Choosing operators to bound an ionization energy: 5 electrons in 4 orbitals of the radical cation of formic anhydride with its C2–O3 and O3–C4 bonds stretched to 2.95 Å

C₂H₂O₃⁺, the radical cation of formic anhydride (SMILES O=COC=O, with its heavy atoms numbered from the left), with its C2–O3 and O3–C4 bonds stretched from 1.35 to 2.95 Å. Bond lengths in Å: C2–H6 1.12. We keep 5 electrons in 4 localized ROHF/6-31G* orbitals of the doublet, and freeze the other 32. Filled in the mean field: 1 = σ(C2–H6), 2 = p(O3). Half filled: 3 = σ(C2–O3–C4). Empty: 4 = σ*(C2–H6).

Let a_p and b_p remove an up and a down electron from orbital p, and E_pq = a_p†a_q + b_p†b_q. Then H = Σ h_pq E_pq + ½ Σ (pq|rs) (E_pq E_rs − δ_qr E_ps) is defined by these rounded integrals, with h_pq = h_qp and (pq|rs) = (qp|rs) = (rs|pq). Any others are set to zero. That can drop small repulsion integrals, apart from their mean field, which we add to h. With that and the rounding, this H is only a model of the active space. Energies are in millihartree.
h11 = −2316, h22 = −2082, h33 = −1704, h44 = −1397, h12 = 2, h13 = −16, h14 = −98, h23 = 34, h24 = −9, h34 = 8
(11|11) = 697, (11|22) = 172, (11|33) = 227, (11|44) = 614, (22|22) = 746, (22|33) = 409, (22|44) = 175, (33|33) = 333, (33|44) = 217, (44|44) = 626
(13|13) = 18, (14|14) = 142, (23|23) = 20, (24|24) = 2, (34|34) = 26
(11|12) = 5, (11|13) = −24, (11|14) = 48, (11|23) = −19, (11|24) = −8, (11|34) = 69, (22|13) = 14, (22|14) = 13, (22|24) = 15, (22|34) = −61, (33|12) = −2, (33|13) = 12, (33|14) = 21, (33|24) = 5, (33|34) = −29, (44|12) = 7, (44|13) = −36, (44|14) = −34, (44|23) = −16, (44|24) = −10, (44|34) = 76
(12|13) = −3, (12|14) = −4, (13|14) = 29, (13|34) = −7, (14|23) = −3, (14|24) = 4, (14|34) = −21, (23|24) = −4, (23|34) = −3, (24|34) = −4

Let E₁ be the lowest energy of this finite-basis H for 5 electrons with total spin 1/2 (sector 1), and E₂ that for 4 electrons with total spin 1 (sector 2), in the same orbitals. To bound E₂ − E₁ we need both energies from both sides. ⟨H⟩ is linear in the moments γ_pq = ⟨E_pq⟩ and Γ(pq|rs) = ⟨E_pq E_rs⟩ − δ_qr γ_ps, the spin-free one- and two-electron reduced density matrices (RDMs). As H is real, we can take the state to be real, with γ_pq = γ_qp and Γ(pq|rs) = Γ(rs|pq) = Γ(qp|sr). Minimizing ⟨H⟩ over all values of the moments that meet a chosen set of necessary conditions is a semidefinite program, and gives a lower bound (the variational 2-RDM method, or bootstrap).

Our operators are the excitations E_pq, the triplet excitations M_pq = √6 b_p†a_q, the singlet pairs S_pq = b_q a_p + b_p a_q, the triplet pairs T_pq = √6 a_q a_p, the hole pairs S† and T†, and c_p = √2 a_p and c†. The square roots only clear fractions. Averaging a state over all directions of its spin leaves γ and Γ unchanged, so we always do so, for trial states too. Then γ and Γ determine the averages of our operators' products. Normal ordering gives
⟨E_pq†E_rs⟩ = δ_pr γ_qs + Γ(qp|rs)
⟨M_pq†M_rs⟩ = 3δ_pr γ_qs − Γ(qp|rs) − 2Γ(qs|rp)

The N-representability conditions that we impose are:
- Sum rules, two for the number of electrons and one for the total spin: in sector 1, Σ γ_pp = 5, Σ_r Γ(pq|rr) = 4γ_pq and Σ Γ(pq|qp) = −4, and in sector 2, Σ γ_pp = 4, Σ_r Γ(pq|rr) = 3γ_pq and Σ Γ(pq|qp) = −4.
- Box bounds: 0 ≤ γ_pp ≤ 2, 0 ≤ Γ(pp|qq) ≤ 4, and any other γ is within ±1 and Γ within ±2.
- ⟨A†A⟩ ≥ 0 for each single operator A above.
- The square O†O has ⟨O†O⟩ ≥ 0 for every real combination O of the operators in a chosen basis, so that their moment matrix ⟨A†B⟩ is positive semidefinite. It has a block for each type of operator, and the constant 1 counts as type E. Complete blocks give the P (S, T), Q (S†, T†) and G (E, M) conditions.

This H is small enough to diagonalize, so we do that first. To make a trial state for each sector, we take the main kets of its exact lowest state, and optimize and round their amplitudes. Each trial state, which we don't normalize, gives an upper bound. In its kets, pq creates the singlet pair a_p†b_q† + a_q†b_p†, pp creates a_p†b_p†, and a lone p creates a_p†.
ψ₁ = 500|11 22 3⟩ − 41|22 44 3⟩ + 11|22 33 4⟩ − 9|22 44 1⟩ + 5|13 22 4⟩ + 2|11 23 4⟩ − 2|11 33 4⟩ + 2|12 44 3⟩ − |14 22 3⟩
Its energy is U₁ ≈ −7147.875, and its correlation energy, counted from its first ket, is 12.9. The orbitals hold 1.99, 2.00, 1.00 and 0.01 electrons.

ψ₂ = 100|11 2 3⟩ − 8|11 2 4⟩ − 8|44 2 3⟩ + 2|33 1 2⟩ + 2|33 2 4⟩ − |11 3 4⟩ + |44 1 2⟩
Its energy is U₂ ≈ −6569.870, and its correlation energy, counted from the determinant of its most occupied natural orbitals, is 12.6. The orbitals hold 1.99, 1.00, 0.99 and 0.02 electrons. We also solve each sector with complete blocks beforehand, and use those bounds and the exact energies to decide when to stop.

Each sector's gap is its U minus its lower bound, a gain is a rise of that bound, and the window on E₂ − E₁ is the sum of the two gaps. We use one basis for both sectors. We start with these operators in the basis:
Complete blocks: S, S†, T, T†
The bounds are then −7149.281 and −6584.93.

At each step we look for single operators or groups of up to three that would rule out either sector's minimizer, and shortlist them by cheap estimates that use the trial states. We try each candidate by solving both sectors again, and keep the one that narrows the window most per operator. Those that we show or work through are picked afterwards: the winner, the best for each sector alone, and a sample that favours the better ones. We give each with the lowest eigenvalue that its block would have at each sector's minimizer. It can gain only where that is negative. Choices are made before rounding, and ties or very near ties are broken arbitrarily. Gains, losses and computed bounds follow from the rounded gaps, so a very small gain or loss shows as zero. Moments, matrix entries, weights and other diagnostics are each rounded from unrounded values, so they can disagree in the last digits, or show as zero when small. Numbers are computed in floating point unless they are called proved. Proved bounds are rounded outwards, and their differences come from the printed numbers. By the minimizer we mean the optimal moments, taken near their analytic centre if they aren't unique.

The dual solution is a certificate: it writes ⟨H⟩ as the bound plus nonnegative terms, such as weighted squares. A term's slack is its value in ψ, so the slacks add up to the gap and show where the bound, or ψ, falls short. In a tight certificate, an operator's square can therefore have a large weight only if the operator nearly annihilates ψ. A certificate's split into squares isn't unique, so squares that we quote in different places can come from different splits.

Step 1. The gaps are 1.406 and 15.06. We try 19 candidates, and show 10.
Sector 1. Slack in each block or other part of the certificate, leaving out any that rounds to zero: single operators 0.30, S 0.20, S† 0.49, T 0.07, T† 0.35.
Sector 1. Terms with most slack, taking at most one from each block: the square of S13† + 0.56 S14† + 0.45 S12† + 0.34 S23† + … with weight 31 has 0.38; the square of T12† − 0.31 T23† + 0.2 T24† − 0.11 T13† + … with weight 21 has 0.30; the square of E34 with weight 27 has 0.20.
Sector 2. Terms with most slack: the square of T14 − 0.64 T34 + 0.44 T13 + 0.14 T24 + … with weight 19 has 7.5; the square of T14† + 0.77 T13† − 0.19 T12† − 0.16 T34† + … with weight 22 has 2.5.
The minimizer in sector 2 has Γ(13|34) = 0.52 (0.00 in ψ₂; coefficient −14 in ⟨H⟩, counting every term with this moment), γ33 = 0.79 (0.99 in ψ₂), Γ(13|31) = −0.79 and Γ(34|43) = −0.23. For O = E13 − 0.6 E43,
⟨O†O⟩ = [γ33 + Γ(13|31)] + 0.36[γ33 + Γ(34|43)] − 1.2Γ(13|34) = 0.00 + 0.20 − 0.62 = −0.42, against 0.36 in ψ₂.
add | eigenvalue in sector 1 | in sector 2 | gain in sector 1 | in sector 2
E11, E14, E22 | 0.0083 | −0.39 | 0.000 | 6.51
E13, E14 | 0.015 | −0.020 | 0.000 | 0.78
E13, E43 | 0.0083 | −0.30 | 0.000 | 4.99
E14, E32, E41 | −0.015 | −0.034 | 0.467 | 0.01
E23, E24 | 0.0040 | −0.076 | 0.000 | 2.55
E23, E41 | −0.0024 | 0.14 | 0.030 | 0.00
M11, M13 | −0.0020 | 0.44 | 0.088 | 0.00
M11, M13, M23 | −0.0051 | 0.43 | 0.236 | 0.00
M11, M23 | −0.0036 | 0.65 | 0.137 | 0.00
M34, M44 | −0.0024 | 0.13 | 0.075 | 0.00
We keep E13 and E43.

Step 2. The gaps are 1.406 and 10.07. We try 22 candidates, and show 9.
Sector 2. Slack by part: single operators 1.1, E 1.8, S 2.0, S† 2.0, T 0.5, T† 2.7.
Sector 2. Terms with most slack: the square of E13 − 0.17 E43 with weight 52 has 1.8; the square of S14† + 0.51 S13† − 0.14 S23† + 0.12 S34† + … with weight 134 has 1.7.
The minimizer in sector 2 has γ33 = 0.88 (0.99 in ψ₂) and Γ(13|34) = 0.12 (0.00 in ψ₂; coefficient −14 in ⟨H⟩). For A = E13, B = E43 and C = E22,
⟨A†A⟩ = γ33 + Γ(13|31) = 0.0208
⟨A†B⟩ = Γ(13|34) = 0.1248, ⟨B†B⟩ = γ33 + Γ(34|43) = 0.750
⟨A†C⟩ = Γ(13|22) = 0.044, ⟨B†C⟩ = Γ(22|34) = 0.04, ⟨C†C⟩ = γ22 + Γ(22|22) = 1.37
So O = A − 0.16B − 0.03C has ⟨O†O⟩ = −0.0010, against 0.032 in ψ₂.
add | eigenvalue 1 | eigenvalue 2 | gain 1 | gain 2
E12 | 0.0051 | −0.15 | 0.000 | 1.35
E14, E23, E32 | −0.0011 | −0.45 | 0.005 | 2.36
E14, E23, E41 | −0.014 | −0.33 | 0.346 | 1.85
E14, E32, E41 | −0.016 | −0.37 | 0.517 | 1.69
E22 | 0.0082 | −0.0010 | 0.000 | 0.04
E23 | 0.0052 | −0.0051 | 0.000 | 0.18
E24 | 0.0040 | −0.0036 | 0.000 | 0.01
E33 | 0.0082 | −0.0031 | 0.000 | 0.13
M11, M13, M23 | −0.0051 | 0.20 | 0.236 | 0.00
We keep E12, which moves an electron from p(O3) to σ(C2–H6). Since E12 puts an electron into the nearly full σ(C2–H6), it nearly annihilates ψ₂, and its square averages to only 0.0067 there. The new certificate in sector 2 has E12 in the square of E12 − 0.06 E13 + 0.05 E43, with weight 57.

Step 3. The gaps are 1.406 and 8.72. We try 22 candidates, and show 7.
The minimizer in sector 1 has Γ(14|23) = 0.127 (0.00 in ψ₁; coefficient −6 in ⟨H⟩), γ11 = 1.98, γ22 = 1.99, γ44 = 0.016, Γ(14|14) = −0.173, Γ(14|32) = 0.00, Γ(14|41) = 0.000 and Γ(23|32) = −1.00. For O = E14 − 0.1 E32 + 0.1 E41,
⟨O†O⟩ = [γ44 + Γ(14|41)] + 0.01[γ22 + Γ(23|32)] + 0.01[γ11 + Γ(14|41)] − 0.2Γ(14|23) + 0.2Γ(14|14) − 0.02Γ(14|32) = 0.0160 + 0.0099 + 0.0198 − 0.0254 − 0.0346 + 0.0000 = −0.0143, against 0.012 in ψ₁.
add | eigenvalue 1 | eigenvalue 2 | gain 1 | gain 2
E14, E32, E33 | −0.0010 | −0.26 | 0.004 | 2.37
E14, E32, E41 | −0.016 | −0.23 | 0.518 | 0.88
E14, E33 | 0.0050 | −0.042 | 0.000 | 1.02
E21 | −0.000094 | 0 | 0.000 | 0.00
E22 | 0.0051 | −0.0028 | 0.000 | 0.10
E24 | 0.0039 | −0.0017 | 0.000 | 0.01
E42 | 0.0028 | −0.10 | 0.000 | 2.12
We keep E42, which moves an electron from p(O3) to σ*(C2–H6). The new certificate in sector 2 has E42 in the square of E12 + 0.57 E13 + 0.11 E42 − 0.03 E43, with weight 39.

Step 4. The gaps are 1.406 and 6.60. We try 21 candidates, and show 8.
Sector 2. Terms with most slack: the square of E13 − 0.2 E12 − 0.15 E43 + 0.03 E42 with weight 52 has 1.6; the square of S24 + 0.61 S34 − 0.46 S14 + 0.23 S33 + … with weight 20 has 0.9; the square of S14† + 0.49 S13† − 0.11 S22† + 0.09 S34† + … with weight 129 has 0.9.
The minimizer in sector 2 has Γ(14|33) = −0.22 (0.00 in ψ₂; coefficient 42 in ⟨H⟩), Γ(14|22) = 0.23 (0.00 in ψ₂; coefficient 26 in ⟨H⟩), γ22 = 1.07, γ33 = 0.93, γ44 = 0.08, Γ(14|41) = −0.01, Γ(22|22) = 0.15, Γ(22|33) = 0.88 and Γ(33|33) = 0.01. For O = E14 + 0.6 E33 − 0.5 E22,
⟨O†O⟩ = [γ44 + Γ(14|41)] + 0.36[γ33 + Γ(33|33)] + 0.25[γ22 + Γ(22|22)] + 1.2Γ(14|33) − Γ(14|22) − 0.6Γ(22|33) = 0.07 + 0.34 + 0.31 − 0.26 − 0.23 − 0.53 = −0.30, against 0.025 in ψ₂.
add | eigenvalue 1 | eigenvalue 2 | gain 1 | gain 2
E14, E22, E33 | 0.0027 | −0.20 | 0.000 | 2.06
E14, E23, E32 | −0.0014 | −0.086 | 0.008 | 0.81
E14, E32, E41 | −0.016 | −0.049 | 0.529 | 0.50
E14, E33 | 0.0027 | −0.029 | 0.000 | 0.83
E31 | 0.0028 | −0.000019 | 0.000 | 0.00
E32 | 0.0028 | −0.0011 | 0.000 | 0.02
E34 | −0.000028 | −0.0039 | 0.001 | 0.22
M11, M13, M23 | −0.0051 | 0.10 | 0.236 | 0.00
We keep E14, E22 and E33. To see why E33 and E22 go together, note that E33|11 2 3⟩ = E22|11 2 3⟩. So this ket of ψ₂ is annihilated by E33 − E22. Its square averages to 0.007 in ψ₂, against 1.0 for E33 alone. The new certificate in sector 2 has E22 in the square of E14 + 0.93 E12 − 0.81 E13 + 0.38 E33 − 0.3 E22 + …, with weight 12, and its cross terms with E22 supply 6.0 of the coefficient 28 of Γ(13|22) in ⟨H⟩.

Step 5. The gaps are 1.406 and 4.54. We try 14 candidates, and show 6.
The minimizer in sector 2 has Γ(22|33) = 0.853 (0.99 in ψ₂), γ22 = 1.078 (1.00 in ψ₂), γ33 = 0.919, Γ(22|22) = 0.16 and Γ(33|33) = 0.02. For O = E22 + E33 − 1.9,
⟨O†O⟩ = [γ22 + Γ(22|22)] + [γ33 + Γ(33|33)] + 3.61 + 2Γ(22|33) − 3.8γ22 − 3.8γ33 = 1.238 + 0.939 + 3.610 + 1.706 − 4.096 − 3.492 = −0.095, against 0.016 in ψ₂.
add | eigenvalue 1 | eigenvalue 2 | gain 1 | gain 2
1 | 0.0001 | −0.022 | 0.000 | 1.29
E21 | −0.00026 | −0.000052 | 0.000 | 0.00
E23, E32, E41 | −0.023 | −0.21 | 0.619 | 1.79
E31 | 0.0027 | −0.0011 | 0.000 | 0.01
E32 | −0.0013 | −0.13 | 0.007 | 0.93
E32, E41 | −0.016 | −0.15 | 0.606 | 1.40
We keep the constant.

Step 6. The gaps are 1.406 and 3.25. We try 13 candidates, and show 8.
The minimizer in sector 1 has Γ(14|23) = 0.127 (0.00 in ψ₁; coefficient −6 in ⟨H⟩), γ11 = 1.98, γ22 = 1.99, γ44 = 0.016, Γ(14|14) = −0.173, Γ(14|32) = 0.00, Γ(14|41) = 0.000 and Γ(23|32) = −1.00. For O = E14 − 0.1 E32 + 0.1 E41,
⟨O†O⟩ = [γ44 + Γ(14|41)] + 0.01[γ22 + Γ(23|32)] + 0.01[γ11 + Γ(14|41)] − 0.2Γ(14|23) + 0.2Γ(14|14) − 0.02Γ(14|32) = 0.0160 + 0.0099 + 0.0198 − 0.0254 − 0.0346 + 0.0000 = −0.0143, against 0.012 in ψ₁.
add | eigenvalue 1 | eigenvalue 2 | gain 1 | gain 2
E11 | 0.0001 | −0.000022 | 0.000 | 0.01
E21 | −0.00034 | −0.000051 | 0.002 | 0.01
E23 | 0.0001 | −0.080 | 0.000 | 0.31
E31 | 0.0001 | −0.00019 | 0.000 | 0.02
E32 | −0.0013 | −0.076 | 0.007 | 0.33
E32, E41 | −0.016 | −0.10 | 0.606 | 0.91
E34 | −0.0010 | −0.0023 | 0.030 | 0.10
E41 | −0.0034 | −0.015 | 0.172 | 0.41
We keep E32 and E41. Note that E14|44 2 3⟩ = E41|11 2 3⟩. These kets have amplitudes −8 and 100 in ψ₂, so they cancel in E14 + 0.08 E41. Its square averages to 0.00054 in ψ₂, against 0.013 for E14 alone. The new certificate in sector 2 has E41 in the square of E14 + 0.65 E33 + 0.09 E41 − 1.21 + …, with weight 130, and its cross terms with E41 supply 24 of the coefficient 142 of Γ(14|14) in ⟨H⟩.

Step 7. The gaps are 0.800 and 2.343. We try 11 candidates, and show 9.
Sector 2. Slack by part: single operators 0.06, E 0.81, S 1.00, S† 0.46, T† 0.01.
The minimizer in sector 2 has Γ(24|42) = −0.025 (−0.013 in ψ₂; coefficient 2 in ⟨H⟩), Γ(14|42) = −0.0059 (0.000 in ψ₂; coefficient 8 in ⟨H⟩), Γ(14|14) = −0.185 (−0.158 in ψ₂; coefficient 142 in ⟨H⟩), γ11 = 1.98, γ44 = 0.0252, Γ(14|24) = −0.003 and Γ(14|41) = −0.007. For O = E24 + 0.9 E14 + 0.1 E41,
⟨O†O⟩ = [γ44 + Γ(24|42)] + 0.81[γ44 + Γ(14|41)] + 0.01[γ11 + Γ(14|41)] + 1.8Γ(14|42) + 0.2Γ(14|24) + 0.18Γ(14|14) = 0.0002 + 0.0147 + 0.0197 − 0.0106 − 0.0006 − 0.0333 = −0.0099, against 0.0085 in ψ₂.
add | eigenvalue 1 | eigenvalue 2 | gain 1 | gain 2
E11 | −0.000022 | −0.000036 | 0.005 | 0.003
E21 | −0.000015 | −0.000021 | 0.001 | 0.002
E23 | −0.0027 | −0.076 | 0.015 | 0.211
E24 | −0.00086 | −0.0060 | 0.015 | 0.177
E31 | −0.00043 | −0.00041 | 0.104 | 0.036
E44 | −0.000022 | −0.000039 | 0.005 | 0.003
M11, M13, M23 | −0.0045 | 0.0024 | 0.059 | 0.000
M14, M23, M41 | −0.0058 | 0.0043 | 0.018 | 0.000
M14, M33, M41 | −0.0048 | 0.0041 | 0.105 | 0.000
We keep E23, which moves an electron from σ(C2–O3–C4) to p(O3).

Step 8. The gaps are 0.785 and 2.132. We try 11 candidates, and show 6.
The minimizer in sector 1 has γ13 = 0.007 (0.002 in ψ₁; coefficient −32 in ⟨H⟩). For A = M11 and B = M13,
⟨A†A⟩ = 3γ11 − 3Γ(11|11) = 0.0001
⟨A†B⟩ = 3γ13 − 3Γ(11|13) = 0.0074, ⟨B†B⟩ = 3γ33 − 2Γ(11|33) − Γ(13|31) = 0.025
So O = A − 0.3B has ⟨O†O⟩ = −0.0021, against 0.00036 in ψ₁.
add | eigenvalue 1 | eigenvalue 2 | gain 1 | gain 2
E11, E34, E44 | −0.00038 | −0.0016 | 0.055 | 0.024
E24 | −0.00019 | −0.0010 | 0.004 | 0.009
E31 | −0.00044 | −0.00041 | 0.101 | 0.039
E34 | −0.00032 | −0.0010 | 0.045 | 0.021
M11, M13 | −0.0020 | 0.0024 | 0.055 | 0.000
M11, M23, M44 | −0.0033 | 0.0027 | 0.016 | 0.000
We keep E31, which moves an electron from σ(C2–H6) to σ(C2–O3–C4). The new certificate in sector 1 has E31 in the square of E14 − 0.11 E22 + 0.018 E31 + 0.34 + …, with weight 348, and its cross terms with E31 supply 12 of the coefficient 58 of Γ(13|14) in ⟨H⟩.

With 12 operators added, the gaps are 0.684 and 2.093. We stop here, because little is left to gain in this way. Complete blocks would leave 0.172 and 1.895. This is what each of the earlier choices is now worth:
operators | loss in sector 1 if removed | in sector 2
E13, E43 | 0.049 | 0.455
E12 | 0.000 | 0.091
E42 | 0.034 | 0.021
E14, E22, E33 | 0.647 | 4.28
1 | 0.003 | 0.655
E32, E41 | 0.722 | 0.820
E23 | 0.012 | 0.214

The sum-of-squares certificate for the conditions that we chose, rounded to rational numbers and verified in exact arithmetic, proves E₁ ≥ −7148.559. These are some of its main squares:
weight | operator | slack
348 | E14 − 0.11 E22 − 0.11 E33 + 0.34 + … | 0.06
206 | T14† + 0.22 T13† − 0.03 T12† + … | 0.04
126 | S11† − 0.16 S13† + 0.09 S44† + 0.05 S34† + … | 0.03
111 | S44 + 0.48 S34 − 0.45 S14 + 0.09 S11 + … | 0.16
Since E14 takes an electron from the nearly empty σ*(C2–H6), it nearly annihilates ψ₁, and its square averages to only 0.014 there.

The sum-of-squares certificate for the conditions that we chose, rounded to rational numbers and verified in exact arithmetic, proves E₂ ≥ −6571.963. These are some of its main squares:
weight | operator | slack
220 | E14 + 0.3 E33 + 0.25 E22 − 0.55 + … | 0.24
185 | T14 + 0.08 T13 − 0.08 T34 + … | 0.01
128 | S44 + 0.47 S34 + 0.1 S11 − 0.05 S24 + … | 0.25
120 | S11† − 0.36 S13† + 0.09 S44† + 0.05 S34† + … | 0.25
Note that E33|11 2 3⟩ = |11 2 3⟩. So this ket of ψ₂ is annihilated by E33 − 1. Its square averages to 0.007 in ψ₂, against 1.0 for E33 alone.

With the trial states, we have proved −7148.559 ≤ E₁ ≤ −7147.874 and −6571.963 ≤ E₂ ≤ −6569.869, and so 575.911 ≤ E₂ − E₁ ≤ 578.690. In particular, sector 1 is the lower. This holds for this rounded H, and is not a bound for the real molecule. Our earlier diagonalization gave E₂ − E₁ ≈ 577.898.